Foreseeing from small pieces where a 2-RDM bound needs help: 8 electrons in 8 orbitals of vinylsilane with its C1–C2–Si–H7 dihedral at 90°

Vinylsilane (C₂H₆Si, SMILES C=C[SiH3], with its heavy atoms numbered from the left), turned about its C2–Si bond so that the dihedral C1–C2–Si–H7 is 90° (from 121°). Bond lengths in Å: C1–C2 1.32; C2–Si 1.88; Si–H7, Si–H9 1.47. We keep 8 electrons in 8 localized RHF/cc-pVDZ orbitals, and freeze the other 24. Filled in the mean field: 1 = σ(C2–Si), 2 = σ(Si–H7), 3 = σ(Si–H9), 4 = π(C1–C2). Empty: 5 = π*(C1–C2), 6 = σ*(C2–Si), 7 = σ*(Si–H7), 8 = σ*(Si–H9).

H = Σ h_pq E_pq + ½ Σ (pq|rs)(E_pq E_rs − δ_qr E_ps), where E_pq = a_p†a_q + b_p†b_q, and a and b annihilate up and down electrons. Our bounds are for this finite model, defined by these rounded integrals, with h_pq = h_qp, (pq|rs) = (qp|rs) = (rs|pq) and all others zero. Repulsion integrals under 15 were replaced by their mean field. All energies are in millihartree.
h11 = −3030, h22 = −2584, h33 = −2570, h44 = −2255, h55 = −1992, h66 = −2217, h77 = −2008, h88 = −2002, h12 = −63, h13 = −63, h16 = −80, h17 = −61, h18 = −31, h23 = −65, h24 = −25, h25 = −19, h26 = 95, h27 = −117, h28 = −66, h34 = 12, h36 = 92, h37 = −66, h38 = −122, h45 = 308, h47 = −11, h57 = 60, h58 = −27, h67 = 44, h68 = 37, h78 = −65
(11|11) = 619, (11|22) = 270, (11|33) = 271, (11|44) = 369, (11|55) = 392, (11|66) = 472, (11|77) = 299, (11|88) = 299, (22|22) = 592, (22|33) = 270, (22|44) = 182, (22|55) = 181, (22|66) = 297, (22|77) = 489, (22|88) = 297, (33|33) = 593, (33|44) = 173, (33|55) = 175, (33|66) = 297, (33|77) = 296, (33|88) = 491, (44|44) = 443, (44|55) = 459, (44|66) = 306, (44|77) = 200, (44|88) = 193, (55|55) = 506, (55|66) = 324, (55|77) = 200, (55|88) = 195, (66|66) = 421, (66|77) = 312, (66|88) = 312, (77|77) = 453, (77|88) = 312, (88|88) = 457
(14|14) = 22, (15|15) = 26, (16|16) = 102, (26|26) = 17, (27|27) = 111, (28|28) = 16, (36|36) = 17, (37|37) = 16, (38|38) = 111, (45|45) = 132, (67|67) = 23, (68|68) = 23, (78|78) = 22
(11|16) = 86, (11|26) = −31, (11|27) = 41, (11|36) = −31, (11|38) = 42, (11|45) = −108, (11|67) = −36, (11|68) = −37, (11|78) = −15, (22|16) = −41, (22|17) = 31, (22|25) = 19, (22|27) = −84, (22|37) = 33, (22|38) = 42, (22|45) = −26, (22|47) = 19, (22|68) = 19, (22|78) = 24, (33|16) = −40, (33|18) = 31, (33|27) = 42, (33|28) = 33, (33|38) = −84, (33|45) = −31, (33|67) = 18, (33|78) = 25, (44|16) = 78, (44|18) = −15, (44|26) = −17, (44|27) = 17, (44|36) = −15, (44|38) = 19, (44|47) = −27, (44|67) = −20, (44|68) = −17, (55|16) = 95, (55|18) = −17, (55|26) = −18, (55|27) = 18, (55|36) = −17, (55|38) = 20, (55|47) = −31, (55|48) = 16, (55|67) = −23, (55|68) = −21, (66|16) = 47, (66|27) = 39, (66|38) = 40, (66|45) = −82, (66|67) = −16, (66|68) = −17, (77|16) = −37, (77|17) = 20, (77|27) = −60, (77|37) = 21, (77|38) = 40, (77|45) = −32, (77|47) = 17, (88|16) = −38, (88|18) = 21, (88|27) = 41, (88|28) = 21, (88|38) = −60, (88|45) = −32
(14|15) = −23, (15|56) = 16, (16|17) = −15, (16|18) = −15, (16|45) = −41, (16|47) = −15, (26|67) = 16, (36|68) = 16, (45|57) = −17

We want to raise a lower bound on the energy E of the lowest singlet. In a large molecule, trying every condition would be too slow. Can small pieces of it, as in the method of increments, tell us which to add? The variational 2-RDM (two-electron reduced density matrix) lower bound, or bootstrap, is a semidefinite program. Its unknowns are the one- and two-body moments (expectation values), and it minimizes ⟨H⟩ under conditions that the true state meets. The moments that it finds, the minimizer, need not be those of any state. They can be taken real, and averaged over spin rotations. We start with the sum rules ⟨N⟩ = 8, ⟨E_pq N⟩ = 8⟨E_pq⟩ and ⟨S²⟩ = 0, and with ⟨O†O⟩ ≥ 0 for every O that removes two electrons (the P condition), adds two (Q) or moves one (G). At each step we try several further conditions, and keep the cheapest that gains at least three quarters as much as the best.

For orbital 1, say, α1 = a1†a1, β1 = b1†b1, α1′ = 1 − α1, n1 = E11, m1 = 2 − n1, S1 is its spin, and z1, s1 and d1 project on zero, single and double occupation. A configuration lists the number of electrons in each orbital. The upper bound comes from a truncated configuration-interaction (CI) trial state, here multireference CISD (up to two electrons moved from 22220000 or 22202000), at −12592.038. Its main configurations, with their weights rounded down, are 22220000 94.3%, 22202000 3.2%, 20220020 0.70%, 22020002 0.70%, 02220200 0.48%, 12211100 0.23%. We build several such states with the help of full CI, which is affordable here, and pick one with a small error. Full CI also guides the search, by showing how much is left to gain. Numbers are computed in floating point unless they are called proved. Proved bounds are rounded outwards. Unproved energies and gains can be off by 1 in their last digit, as we round them so that they add up. Working uses the printed numbers, an expectation value given without working uses the unrounded moments, and a 0 may be a small number rounded.

We group each empty orbital with the filled one with which it has the largest exchange integral (pq|pq), which gives {1,6}, {2,7}, {3,8} and {4,5}. A piece is a few of these groups, with the other orbitals frozen at their mean-field occupations. P, Q and G are exact for two electrons or two holes, so the error starts with pairs of groups. We compare them with the lowest singlet of each such piece that has two to four empty orbitals.
piece | filled orbitals | largest integral that excites both | gap
{1,2,6,7} | σ(C2–Si) and σ(Si–H7) | none | 0.341
{1,3,6,8} | σ(C2–Si) and σ(Si–H9) | none | 0.315
{1,4,5,6} | σ(C2–Si) and π(C1–C2) | (16|45) = −41 | 0.844
{2,3,7,8} | σ(Si–H7) and σ(Si–H9) | none | 0.247
{2,4,5,7} | σ(Si–H7) and π(C1–C2) | none | 0.015
{3,4,5,8} | σ(Si–H9) and π(C1–C2) | none | 0.002
If these errors simply added, the whole bound's would be 1.764.

Step 1. P, Q and G give −12597.365, which leaves a gap of 5.327. We show a few of the moments, rounded, in units of 10⁻⁴. We mostly pick ones that differ a lot from the trial state's, or that a test below depends on.
moment | meaning | trial state | minimizer
z1 | σ(C2–Si) empty | 57 | 86
m3n5 | holes in σ(Si–H9) times electrons in π*(C1–C2) | 11 | 228
m3n6 | holes in σ(Si–H9) times electrons in σ*(C2–Si) | 4 | 210
n5n8 | electrons in π*(C1–C2) times electrons in σ*(Si–H9) | 11 | 229
S1·S6 | spin correlation of σ(C2–Si) and σ*(C2–Si) | −20 | −31
E72² | a pair from σ(Si–H7) to σ*(Si–H7) | −1688 | −1870
E83² | a pair from σ(Si–H9) to σ*(Si–H9) | −1686 | −1859
Against the trial state, the minimizer changes the terms of H that move no electrons by +9.16. Among the others, it saves most on moving a pair from σ(Si–H7) to σ*(Si–H7) (−2.02), then a pair from σ(Si–H9) to σ*(Si–H9) (−1.92), then two electrons from σ(C2–Si) and π(C1–C2) to π*(C1–C2) and σ*(C2–Si) (−1.78).
With K = n5 + n6 + n7 + n8 electrons excited, ⟨K(K − 1)⟩/⟨K⟩ would be 1 for double excitations alone. It is 1.05 in the trial state and 2.62 in the minimizer, whose excitations come in larger bunches.

To find the numbered tests, we scan thousands of simple inequalities at the minimizer, and pick a few that it breaks, favouring short ones with a large estimated gain.

(1) X = β1′ + α6 − α1′ takes integer values, so X(X − 1) ≥ 0.
⟨½X(X − 1)⟩ = ⟨α1′ − α1′β1′ − α1′α6 + β1′α6⟩ = 102 − 86 − 99 + 79 = −4, which is impossible. The trial state gives 0.6.

(2) W = 3 S1·S6 − S1·S5 vanishes unless σ(C2–Si) has an unpaired electron. If only orbital 6 has one too, W ≥ −9/4, and if only 5 has, W ≥ −¼. If both have, W is ½ in the quartet and −½ ± ½√13 in the doublets. So, rounding down, W ≥ −(19/8) s1.
⟨(19/8) s1 + 3 S1·S6 − S1·S5⟩ = (19/8)(33) + 3(−31) − 4 ≈ −18.6, which is impossible. The trial state gives 6.2.

Erdahl's T1 condition is ⟨O†O + OO†⟩ ≥ 0 for any sum O of products of three annihilators. The three-body terms cancel. T2 is like T1, but for products of a creator followed by two annihilators. Braces limit O to some orbitals. Doublet or quartet limits O to that spin. We can ask that a few orbitals have a positive reduced density matrix, with only the electron numbers and spins that the other orbitals can complete. Its higher moments are new unknowns, shared with any other condition on those orbitals.
A condition's cost is its number of Lagrange multipliers: one for an equation or inequality, and r(r + 1)/2 for each spin block with r rows, which makes 6304 for P, Q and G. Its gain is the rise in the bound when we add it and solve again. Its gain in its piece is defined in the same way, for the piece made of its own orbitals, with the conditions kept so far that lie there.
condition | cost | gain in its piece | gain
T1 on {2,4,5,7} | 220 | 0.011 | 0.278
quartet T2 on {1,3,6,8} | 300 | 0.311 | 0.454
quartet T2 on {1,4,5,6} | 300 | 0.748 | 0.570
density matrix of {1,2,6,7} | 945 | 0.341 | 0.744
density matrix of {2,3,7,8} | 945 | 0.247 | 0.571
density matrix of {3,4,5,8} | 945 | 0.002 | 0.116
We keep quartet T2 on {1,4,5,6}, and the gap falls to 4.757.

Step 2.
moment | meaning | trial state | minimizer
d7 | σ*(Si–H7) doubly occupied | 74 | 92
m3m4 | holes in σ(Si–H9) times holes in π(C1–C2) | 10 | 257
m3n5 | holes in σ(Si–H9) times electrons in π*(C1–C2) | 11 | 256
m3n7 | holes in σ(Si–H9) times electrons in σ*(Si–H7) | 4 | 143
E72² | a pair from σ(Si–H7) to σ*(Si–H7) | −1688 | −1867
⟨K(K − 1)⟩/⟨K⟩ is 2.54, against 1.05 in the trial state.

The negative eigenvalues of the whole T1 matrix, over spin orbitals, add up to −3022 in those units, with most weight on products of the orbitals 148 (5%), 356 (4%), 156 (4%) and 145 (4%). Those of T2 add up to −14538, led by 5†48 (2%), 4†35 (2%), 6†48 (2%) and 7†26 (1%).

(3) This tests the amplitude for moving an electron from π*(C1–C2) to σ*(Si–H7) with the T2 operators u = b7†a5a7 and v = b4†a4a7, writing (u,v) for ⟨u†v + vu†⟩.
(u,u) = ⟨α5α7β7′ + α5′α7′β7⟩ = ⟨β7 + α5α7 − α5β7 − α7β7⟩ = 96 + 41 − 44 − 92 = 1
(v,v) = ⟨α4β4′α7 + α4′β4α7′⟩ = ⟨α4′ − α4′β4′ − α4′α7 + β4′α7⟩ = 357 − 341 − 47 + 46 = 15
(u,v) = ⟨−a4†b7†b4a5⟩ = −15
For O = 3u + 2v, (O,O) = 9(1) + 4(15) + 12(−15) = −111, which is impossible. The trial state gives 26.

(4) This tests the amplitude for moving an electron from σ*(C2–Si) to σ*(Si–H9) with the T1 operators u = a3b7a8, v = a3a6b7 and w = a3a6b6.
(u,u) = ⟨α3β7α8 + α3′β7′α8′⟩ = ⟨α3′ − α3′β7 − α3′α8 + β7α8⟩ = 95 − 36 − 90 + 31 = 0
(v,v) = ⟨α3α6β7 + α3′α6′β7′⟩ = ⟨α3′ − α3′α6 − α3′β7 + α6β7⟩ = 95 − 53 − 36 + 50 = 56
(w,w) = ⟨α3α6β6 + α3′α6′β6′⟩ = ⟨α3′ − α3′α6 − α3′β6 + α6β6⟩ = 95 − 53 − 53 + 72 = 61
(u,v) = ⟨a8†a6α3′ − a8†a6β7⟩ = 2 − 20 = −18
(u,w) = ⟨−a8†b7†b6a6⟩ = −7
(v,w) = ⟨−b7†b6α3′ + b7†b6α6⟩ = −16 + (−8) = −24
For O = 6u + 2v + w, (O,O) = 36(0) + 4(56) + 61 + 24(−18) + 12(−7) + 4(−24) = −327, which is impossible. The trial state gives 467.

T2′ extends T2 by letting each of its two squares add its own single annihilators, on any of the same orbitals, to O.
condition | cost | gain in its piece | gain
T1 on {1,3,6,8} | 220 | 0.311 | 0.341
quartet T2 on {1,2,6,7} | 300 | 0.334 | 0.262
quartet T2 on {2,4,5,7} | 300 | 0.011 | 0.345
density matrix of {1,2,6,7} | 945 | 0.341 | 0.638
density matrix of {3,4,5,8} | 945 | 0.002 | 0.116
T1 on {1,3,4,5,6,8} | 2695 | 0.819 | 0.660
T2′ on {1,4,5,6} | 2928 | 0.096 | 0.113
T2′ on {2,3,7,8} | 2928 | 0.247 | 0.329
We keep the density matrix of {1,2,6,7}, and the gap falls to 4.119.

Step 3. The unit is now 10⁻⁵.
moment | meaning | trial state | minimizer
m3m4 | holes in σ(Si–H9) times holes in π(C1–C2) | 103 | 2436
m3n5 | holes in σ(Si–H9) times electrons in π*(C1–C2) | 105 | 2574
m3n8 | holes in σ(Si–H9) times electrons in σ*(Si–H9) | 2938 | 3562
E32² | a pair from σ(Si–H7) to σ(Si–H9) | 287 | 588
E83² | a pair from σ(Si–H9) to σ*(Si–H9) | −16863 | −18433
⟨K(K − 1)⟩/⟨K⟩ is 2.23, against 1.05 in the trial state.

(5) This tests the amplitude for moving a pair from σ(Si–H7) to σ(Si–H9) with the T1 operators u = a3b3a8 and v = a2b2a8.
(u,u) = ⟨α3β3α8 + α3′β3′α8′⟩ = ⟨α8 + α3′β3′ − α3′α8 − β3′α8⟩ = 906 + 907 − 890 − 891 = 32
(v,v) = ⟨α2β2α8 + α2′β2′α8′⟩ = ⟨α8 + α2′β2′ − α2′α8 − β2′α8⟩ = 906 + 909 − 376 − 379 = 1060
(u,v) = ⟨a3†b3†b2a2⟩ = 294
For O = 5u − v, (O,O) = 25(32) + 1060 − 10(294) = −1080, which is impossible. The trial state gives 954.

From here on, if no candidate gains much, we also try T2′ on one or two pieces of three groups, which we pick by an estimate on the whole molecule.
condition | cost | gain in its piece | gain
T1 on {3,4,5,8} | 220 | 0.001 | 0.033
quartet T2 on {1,2,6,7} | 300 | 0.000 | 0.000
quartet T2 on {2,3,7,8} | 300 | 0.246 | 0.197
density matrix of {1,3,6,8} | 945 | 0.315 | 0.835
density matrix of {1,4,5,6} | 945 | 0.096 | 0.304
density matrix of {2,4,5,7} | 945 | 0.015 | 0.536
T1 on {1,3,4,5,6,8} | 2695 | 0.819 | 0.654
quartet T2 on {1,2,4,5,6,7} | 4095 | 0.759 | 0.633
The last addition has cut the gain of quartet T2 on {1,2,6,7} from 0.262 to 0.000. We keep the density matrix of {1,3,6,8}, and the gap falls to 3.284.

Step 4. The unit is now 10⁻⁴.
moment | meaning | trial state | minimizer
m2n8 | holes in σ(Si–H7) times electrons in σ*(Si–H9) | 4 | 181
m3m4 | holes in σ(Si–H9) times holes in π(C1–C2) | 10 | 237
m3n5 | holes in σ(Si–H9) times electrons in π*(C1–C2) | 11 | 229
m3n8 | holes in σ(Si–H9) times electrons in σ*(Si–H9) | 294 | 345
E72² | a pair from σ(Si–H7) to σ*(Si–H7) | −1688 | −1824
Against the trial state, the minimizer changes the terms of H that move no electrons by +7.09. Among the others, it saves most on moving a pair from σ(Si–H7) to σ*(Si–H7) (−1.51), then a pair from σ(Si–H9) to σ*(Si–H9) (−1.42), then two electrons from σ(C2–Si) and π(C1–C2) to σ*(C2–Si) and σ*(Si–H7) (−1.18).
⟨K(K − 1)⟩/⟨K⟩ is 2.02, against 1.05 in the trial state.

The negative eigenvalues of T1 add up to −1865, led by 358 (5%), 247 (4%), 348 (4%) and 156 (4%). Those of T2 add up to −8367, led by 4†35 (3%), 5†48 (3%), 5†45 (2%) and 7†28 (2%).

(6) This tests the amplitude for moving a pair from σ*(Si–H7) to σ*(Si–H9) with the T1 operators u = a3a8b8, v = b2a3a8 and w = a3a7b7.
(u,u) = ⟨α3α8β8 + α3′α8′β8′⟩ = ⟨α3′ − α3′α8 − α3′β8 + α8β8⟩ = 91 − 86 − 86 + 87 = 6
(v,v) = ⟨β2α3α8 + β2′α3′α8′⟩ = ⟨α8 + β2′α3′ − β2′α8 − α3′α8⟩ = 90 + 43 − 46 − 86 = 1
(w,w) = ⟨α3α7β7 + α3′α7′β7′⟩ = ⟨α3′ − α3′α7 − α3′β7 + α7β7⟩ = 91 − 46 − 47 + 88 = 86
(u,v) = ⟨−b8†b2α3′ + b8†b2α8⟩ = −7 + 1 = −6
(u,w) = ⟨a8†b8†b7a7⟩ = 28
(v,w) = ⟨a7†b7†b2a8⟩ = 0
For O = 3u + 2v − w, (O,O) = 9(6) + 4(1) + 86 + 12(−6) − 6(28) − 4(0) = −96, which is impossible. The trial state gives 102.

condition | cost | gain in its piece | gain
T1 on {1,3,6,8} | 220 | 0.000 | 0.000
T1 on {2,4,5,7} | 220 | 0.011 | 0.128
quartet T2 on {1,2,6,7} | 300 | 0.000 | 0.000
T1 on {1,3,4,5,6,8} | 2695 | 0.209 | 0.219
T2′ on {1,4,5,6} | 2928 | 0.096 | 0.191
T2′ on {2,3,7,8} | 2928 | 0.247 | 0.518
T2′ on {3,4,5,8} | 2928 | 0.002 | 0.065
quartet T2 on {1,3,4,5,6,8} | 4095 | 0.198 | 0.190
T2′ on {1,2,4,5,6,7} | 30201 | 1.121 | 1.109
T2′ on {2,3,4,5,7,8} | 30201 | 0.416 | 1.215
We keep T2′ on {2,3,4,5,7,8}, and the gap falls to 2.069.

Step 5.
moment | meaning | trial state | minimizer
m2m4 | holes in σ(Si–H7) times holes in π(C1–C2) | 11 | 64
m2n5 | holes in σ(Si–H7) times electrons in π*(C1–C2) | 12 | 67
n5n7 | electrons in π*(C1–C2) times electrons in σ*(Si–H7) | 14 | 71
E72² | a pair from σ(Si–H7) to σ*(Si–H7) | −1688 | −1777
E83² | a pair from σ(Si–H9) to σ*(Si–H9) | −1686 | −1768
⟨K(K − 1)⟩/⟨K⟩ is 1.35, against 1.05 in the trial state.

condition | cost | gain in its piece | gain
T1 on {1,2,6,7} | 220 | 0.000 | 0.000
T1 on {2,4,5,7} | 220 | 0.011 | 0.000
quartet T2 on {3,4,5,8} | 300 | 0.001 | 0.000
T1 on {1,2,4,5,6,7} | 2695 | 0.815 | 0.302
T1 on {1,3,4,5,6,8} | 2695 | 0.209 | 0.127
T2′ on {2,3,7,8} | 2928 | 0.247 | 0.000
quartet T2 on {2,3,4,5,7,8} | 4095 | 0.000 | 0.000
T2′ on {1,2,3,6,7,8} | 30201 | 0.781 | 0.407
T2′ on {1,2,4,5,6,7} | 30201 | 1.121 | 0.631
We keep T2′ on {1,2,4,5,6,7}, and the gap falls to 1.438.

At two of the five steps, a condition with the largest gain in its piece also gained most in the whole. These five additions cost 62592. Leaving out each addition in turn would lose 0.000, 0.026, 0.900, 0.737 and 0.631. So quartet T2 on {1,4,5,6} could now be dropped. For comparison, P, Q and G would leave 1.722 with all of T1 at a cost of 15792, or 0.632 with all of T2′ at a cost of 164856.

For the conditions that we kept, the Lagrange multipliers write H as a constant plus terms with nonnegative expectation values (a sum-of-squares certificate, too long to print). Rounding them and the trial state, checking in exact arithmetic and rounding the result outwards proves −12593.477 ≤ E ≤ −12592.038.
Evaluating the certificate in the trial state shows where the remaining gap is, rounded so as to add up: 0.146 in P, 0.222 in Q, 0.370 in G, 0.079 in the density matrix of {1,2,6,7}, 0.182 in the density matrix of {1,3,6,8}, 0.224 in T2′ on {2,3,4,5,7,8} and 0.215 in T2′ on {1,2,4,5,6,7}. The other condition has under 0.001. Full CI gives −12592.608, so 0.570 of the gap is the trial state's own error.